Local energies of the spin-(½, 1) XXZ chain with a field along x

Each cell n ∈ ℤ has spins aₙ and bₙ of lengths ½ and 1 (ħ = 1), and

H = Σₙ [aˣₙbˣₙ + aʸₙbʸₙ + bˣₙaˣₙ₊₁ + bʸₙaʸₙ₊₁ + 3 (aᶻₙbᶻₙ + bᶻₙaᶻₙ₊₁) − 1.5 (aˣₙ + bˣₙ)].

Bound the ground-state energy per cell, e, by Barta's inequality with Jastrow functions.

Bounds are rounded outwards (lower ones down, upper ones up), but a fraction's decimal after ≈ is rounded to the nearest. Gaps come from the printed bounds.

No pattern of turns by π about z, repeating every one or two cells, makes all off-diagonal elements negative. So replace each by minus its size, which gives an energy e′ ≤ e. The gaps below include e − e′. The ground state is then nonnegative, so for any ψ > 0, e′ is an average of the local energy Hψ/ψ per cell over configurations, and at least its minimum. For spins of length s and z component m, put ψ = φ Π √binomial(2s, s + m). A step from m to m ± 1 then contributes s ∓ m in place of a square root. A pattern lists the sites in the order a₁, b₁, a₂, … and repeats. In patterns, +, 0 and − are m = 1, 0 and −1.

For φ = 1 the local energy is 0.75 on ↑+, −3.25 on ↑0, −7.25 on ↑−, −1.25 on ↑+↑0 and −5.25 on ↑0↑−, and a search of all patterns finds nothing lower than −7.25.

For φ = Πₙ u^((bᶻₙ)²), lowering aᶻₙ and raising bᶻₙ multiplies φ by u^(2bᶻₙ + 1); lowering bᶻₙ and raising aᶻₙ₊₁, by u^(−2bᶻₙ + 1); lowering aᶻₙ, by 1; lowering bᶻₙ, by u^(−2bᶻₙ + 1) (with the values before the move).

pattern | local energy | at u = 15/8
↑+ | 2.25 − 1.5u⁻¹ | 1.4500
↑0 | −0.75 − 2.5u | −5.4375
↑− | −3.75 − 3.5u⁻¹ | −5.6167
↑+↑0 | 0.75 − 0.75u⁻¹ − 1.25u | −1.9938
↑0↑− | −2.25 − 1.75u⁻¹ − 1.25u | −5.5271

Each piece of the local energy depends on at most two consecutive spins, so a configuration is a path through overlapping words, and the lowest is a cycle. The table shows a few, including the lowest from a search of them all, the pattern ↑−, so e ≥ −337/60 ≈ −5.6167.

For φ = Πₙ u^(2 (aᶻₙbᶻₙ + bᶻₙaᶻₙ₊₁)), lowering aᶻₙ and raising bᶻₙ multiplies φ by u^(−2bᶻₙ₋₁ − 2bᶻₙ + 2aᶻₙ₊₁ − 1); lowering bᶻₙ and raising aᶻₙ₊₁, by u^(−2aᶻₙ + 2bᶻₙ + 2bᶻₙ₊₁ − 1); lowering aᶻₙ, by u^(−2bᶻₙ₋₁ − 2bᶻₙ); lowering bᶻₙ, by u^(−2aᶻₙ − 2aᶻₙ₊₁).

pattern | local energy | at u = 7/10
↑+ | 3 − 0.75u⁻⁴ − 1.5u⁻² | −3.1849
↑0 | −1.75 − 0.75(u⁻² + u²) | −3.6481
↑− | −3 − 1.5u² − 2.75u⁴ | −4.3953
↑+↑0 | 1.5 − 2.375u⁻² − 0.375u² | −3.5307
↑+↓− | −2.25 − u⁻² | −4.2908
↑+↑0↓−↓0 | 0.75 − 0.5u⁻⁴ − 1.5u⁻² | −4.3937

With words of four spins, the search finds no cycle below the pattern ↑−, so e ≥ −4.3953.

For φ = Πₙ u^(2 (aᶻₙbᶻₙ + bᶻₙaᶻₙ₊₁)) v^(2 aᶻₙaᶻₙ₊₁) w^((bᶻₙ)²) t^(bᶻₙbᶻₙ₊₁), lowering aᶻₙ and raising bᶻₙ multiplies φ by u^(−2bᶻₙ₋₁ − 2bᶻₙ + 2aᶻₙ₊₁ − 1) v^(−2aᶻₙ₋₁ − 2aᶻₙ₊₁) w^(2bᶻₙ + 1) t^(bᶻₙ₋₁ + bᶻₙ₊₁); lowering bᶻₙ and raising aᶻₙ₊₁, by u^(−2aᶻₙ + 2bᶻₙ + 2bᶻₙ₊₁ − 1) v^(2aᶻₙ + 2aᶻₙ₊₂) w^(−2bᶻₙ + 1) t^(−bᶻₙ₋₁ − bᶻₙ₊₁); lowering aᶻₙ, by u^(−2bᶻₙ₋₁ − 2bᶻₙ) v^(−2aᶻₙ₋₁ − 2aᶻₙ₊₁); lowering bᶻₙ, by u^(−2aᶻₙ − 2aᶻₙ₊₁) w^(−2bᶻₙ + 1) t^(−bᶻₙ₋₁ − bᶻₙ₊₁).

pattern | local energy | at u = 11/15, v = 20/21, w = 9/8, t = 9/8
↑+ | 3 − 0.75u⁻⁴v⁻² − 1.5u⁻²w⁻¹t⁻² | −1.8181
↑0 | −0.75(u⁻²w + v⁻² + u²w) − v⁻²w | −4.0899
↑− | −3 − 1.5u²w⁻¹t⁻² − 2u⁴v⁻²w⁻¹t⁻² − 0.75u⁴v⁻² | −4.2536
↑+↑0 | 1.5 − 0.75(u⁻²v⁻² + u⁻²w⁻¹) − 0.5u⁻²v⁻²wt² − 0.375(u⁻²wt⁻² + u²wt²) | −3.6437
↑+↓− | −u⁻²v²w⁻¹t² − 1.5w⁻¹t² − 0.75v² | −4.2652
↑0↑− | −1.5 − 0.375(u⁻²wt² + u²wt⁻²) − u²v⁻²w⁻¹ − 0.75(u²v⁻² + u²w⁻¹) − 0.5u²v⁻²wt⁻² | −4.26584
↑0↓0 | −u⁻²v²w − 1.5w − 0.75v² | −4.2652

With words of six spins, the search finds no cycle below the pattern ↑0↑−, so e ≥ −4.2659.

A matrix-product state of bond dimension 16 gives e ≤ −3.514. Each row below optimizes one factor for every product of z components of its type and of even degree. Distances count places in the order above. The factors printed above were simplified, so a row of the same type can do better. A gap is the distance to −3.514 as a fraction of |e| ≈ 3.514.

products | factors | e ≥ | gap | some lowest patterns | time
one site | 1 | −5.567 | 58% | ↓+, ↓0 | 0.01 s
pairs, distance ≤ 1 | 3 | −4.377 | 25% | ↓+, ↑0↓0, ↑+↑0↓−↓0 | 0.01 s
pairs, distance ≤ 2 | 5 | −4.258 | 21% | ↓+, ↑+↓−, ↑0↑− | 0.04 s
pairs, distance ≤ 3 | 7 | −4.238 | 21% | ↑−, ↓+, ↑+↓− | 0.03 s
pairs, distance ≤ 4 | 9 | −4.182 | 19% | ↑−, ↓+, ↑0↓0 | 0.2 s
degree ≤ 4, distance ≤ 2 | 9 | −4.178 | 19% | ↑−, ↓+, ↑+↓− | 0.03 s
degree ≤ 4, distance ≤ 3 | 19 | −4.117 | 17% | ↑−, ↓+, ↓− | 0.1 s

So local energies and that state give −4.117 ≤ e ≤ −3.514. The lower bound comes from the optimized factors of the row “degree ≤ 4, distance ≤ 3”, by a separate certificate that is not printed. For comparison, locally translation-invariant density matrices on five spins give e ≥ −3.539 (0.2 s), a gap of 0.025, which is 24 times narrower than the 0.603 of local energies. Altogether, with those density matrices, −3.539 ≤ e ≤ −3.514.